A sum of squares for a Heisenberg magnet on a graph of eight sites and 14 bonds

Site i has spin sᵢ and spin vector Sᵢ (ħ = 1). Enclose the lowest eigenvalue E₀ of
  (a) H = S₁·S₂ + S₁·S₃ + S₂·S₃ + S₂·S₄ + S₂·S₅ + S₂·S₆ + S₃·S₄ + S₃·S₅ + S₃·S₆ + S₅·S₆ + S₅·S₇ + S₅·S₈ + S₆·S₇ + S₆·S₈, with all spins 1/2
  (b) H = 3S₁·S₂ + 3S₁·S₃ + 3S₂·S₃ + 3S₂·S₄ + S₂·S₅ + S₂·S₆ + 3S₃·S₄ + S₃·S₅ + S₃·S₆ + 3S₅·S₆ + 3S₅·S₇ + 3S₅·S₈ + 3S₆·S₇ + 3S₆·S₈, with all spins 1/2

Bounds are rounded outwards (lower ones down, upper ones up). Percentages come from the rounded numbers as printed.

(a) The aim is to write the energy as a constant plus squares A†A, whose means cannot be negative. Write [i j] for 4Sᵢ·Sⱼ. For spins ½, [i j]² = 3 − 2[i j] and [i j][j k] + [j k][i j] = 2[i k]. H is unchanged by the site permutations (1 7 4 8)(2 5 3 6), (1 4) and (2 3). Average the ground state over the group that these generate, and write ≃ between operators that then have equal means. Let K = 4H ≃ 8[1 2] + 2[2 3] + 4[2 5], and take
  A₁ = 2 − [2 5] − [3 5] − 6[4 5]
    A₁² = 118 − 6[2 5] − 6[3 5] − 96[4 5] + 2[2 3] + 12[2 4] + 12[3 4] ≃ 118 − 12[2 5] − 96[1 5] + 2[2 3] + 24[1 2]
  A₂ = 8 + 2[1 2] + [2 3] + 2[2 4] + [2 5] + [2 6]
    A₂² = 97 + 24[1 2] + 14[2 3] + 24[2 4] + 14[2 5] + 14[2 6] + 4[1 3] + 8[1 4] + 4[1 5] + 4[1 6] + 4[3 4] + 2[3 5] + 2[3 6] + 4[4 5] + 4[4 6] + 2[5 6] ≃ 97 + 56[1 2] + 16[2 3] + 32[2 5] + 8[1 4] + 16[1 5]
Let W = A₁² + 6A₂², and compare it with the energy term by term:
operator | coefficient in W | in 45K
[1 2] | 24 + 6·56 = 360 | 360
[2 3] | 2 + 6·16 = 98 | 90
[2 5] | −12 + 6·32 = 180 | 180
[1 5] | −96 + 6·16 = 0 | 0
[1 4] | 6·8 = 48 | 0
1 | 118 + 6·97 = 700 | 0
So 45K ≃ W − 700 − 8[2 3] − 48[1 4]. As ⟨W⟩ ≥ 0 and each bracket is −3 or 1, 4E₀ ≥ (−700 − 8 − 48)/45 = −84/5 = −16.8.

For an upper bound, take the state with
  S₂ + S₃ + S₇ + S₈ (spin 2) and S₁ + S₄ + S₅ + S₆ (spin 2) coupled to spin 0, with scalar product −6
In a group of sites at its largest spin p, Sᵢ acts as sᵢ/p times the group's spin, and an inner bond gives sᵢsⱼ. This gives ⟨H⟩ = −3/8 − 3/8 + 1/4 − 3/8 − 3/8 − 3/8 − 3/8 − 3/8 − 3/8 + 1/4 − 3/8 − 3/8 − 3/8 − 3/8 = −4.

Hence −4.2 ≤ E₀ ≤ −4, a gap of 5.0% of the trial energy's depth below the spectrum's mean (at 0). Numerically (uncertified) E₀ ≈ −4.1458, so the upper bound has 73% of the slack.

(b) Average as before. Let K = 4H ≃ 24[1 2] + 6[2 3] + 4[2 5], and take
  A₁ = 10 + [2 5] + [3 5] + 5[5 6] + 3[5 7] + 3[5 8]
    A₁² = 235 + 18[2 5] + 18[3 5] + 50[5 6] + 42[5 7] + 42[5 8] + 2[2 3] + 10[2 6] + 6[2 7] + 6[2 8] + 10[3 6] + 6[3 7] + 6[3 8] + 30[6 7] + 30[6 8] + 18[7 8] ≃ 235 + 56[2 5] + 52[2 3] + 144[1 2] + 24[1 5] + 18[1 4]
  A₂ = [3 5] + [3 6] + [3 7] + [3 8]
    A₂² = 12 − 2[3 5] + 2[5 6] + 2[5 7] + 2[5 8] − 2[3 6] + 2[6 7] + 2[6 8] − 2[3 7] + 2[7 8] − 2[3 8] ≃ 12 − 4[2 5] + 2[2 3] + 8[1 2] − 4[1 5] + 2[1 4]
Let W = A₁² + 6A₂²:
operator | in W | in 8K
[1 2] | 144 + 6·8 = 192 | 192
[2 3] | 52 + 6·2 = 64 | 48
[2 5] | 56 + 6·(−4) = 32 | 32
[1 5] | 24 + 6·(−4) = 0 | 0
[1 4] | 18 + 6·2 = 30 | 0
1 | 235 + 6·12 = 307 | 0
So 8K ≃ W − 307 − 16[2 3] − 30[1 4]. Thus 4E₀ ≥ (−307 − 16 − 30)/8 = −353/8 = −44.125.

For an upper bound, take the state with
  S₁ + S₄ (spin 1) and S₂ + S₃ (spin 1) coupled to spin 0, with scalar product −2
  S₇ + S₈ (spin 1) and S₅ + S₆ (spin 1) coupled to spin 0, with scalar product −2
A bond between separate factors of the state gives ⟨Sᵢᶻ⟩⟨Sⱼᶻ⟩. This gives ⟨H⟩ = 3·(−1/2) + 3·(−1/2) + 3·(1/4) + 3·(−1/2) + 3·(−1/2) + 3·(1/4) + 3·(−1/2) + 3·(−1/2) + 3·(−1/2) + 3·(−1/2) = −21/2 = −10.5.

Hence −11.0313 ≤ E₀ ≤ −10.5, a gap of 5.1% of the trial energy's depth below the spectrum's mean (at 0). Numerically E₀ ≈ −10.7336, so the lower bound has 56% of the slack.